Confinement by zero-point motion across flat valleys

A particle in four dimensions has H = −∇² + V with V = 2x²y² + x²u²/2 + 8y²z² + 18z²u² (ħ²/2m = 1). E₀ is its lowest energy. V vanishes along every axis. Show that the spectrum is discrete all the same, and enclose E₀.

Bounds are rounded outwards (lower ones down, upper ones up), and the constant 1.018 is rounded down. Percentage gaps come from the rounded numbers as printed.

Split each term 2kx²y² of V into equal halves. One borrows a share s of y's kinetic energy, with −s∂²/∂y² + kx²y² ≥ √(sk)|x|, and the other borrows likewise from x. What is left separates, and −μ∂²/∂x² + g|x| ≥ 1.018(μg²)^(1/3) by the first zero of Ai′. That operator has a discrete spectrum, so H has too.

Let x lend 1/4, y lend 1/4, z lend 1/4 and u lend 1/4 to each term that contains it. Then
  x: μ = 1 − 2(1/4) = 1/2, g = √((1/4)·1) + √((1/4)·(1/4)) = 1/2 + 1/4 = 3/4, μg² = 9/32
  y: μ = 1 − 2(1/4) = 1/2, g = √((1/4)·1) + √((1/4)·4) = 1/2 + 1 = 3/2, μg² = 9/8
  z: μ = 1 − 2(1/4) = 1/2, g = √((1/4)·4) + √((1/4)·9) = 1 + 3/2 = 5/2, μg² = 25/8
  u: μ = 1 − 2(1/4) = 1/2, g = √((1/4)·(1/4)) + √((1/4)·9) = 1/4 + 3/2 = 7/4, μg² = 49/32
so E₀ ≥ 1.018[(9/32)^(1/3) + (9/8)^(1/3) + (25/8)^(1/3) + (49/32)^(1/3)] > 4.38.

Upper bound. Let ψ² be Gaussian with variances (α, β, δ, ε) and mean 0, so that its kinetic energy is 1/(4α) + 1/(4β) + 1/(4δ) + 1/(4ε). Here ⟨V⟩ = 2αβ + αε/2 + 8βδ + 18δε. With α = 2/3, β = 1/3, δ = 1/6 and ε = 1/3, E₀ ≤ (3/8 + 3/4 + 3/2 + 3/4) + (4/9 + 1/9 + 4/9 + 1) = 43/8 < 5.38.

So 4.38 ≤ E₀ ≤ 5.38, a gap of 19% of the upper bound.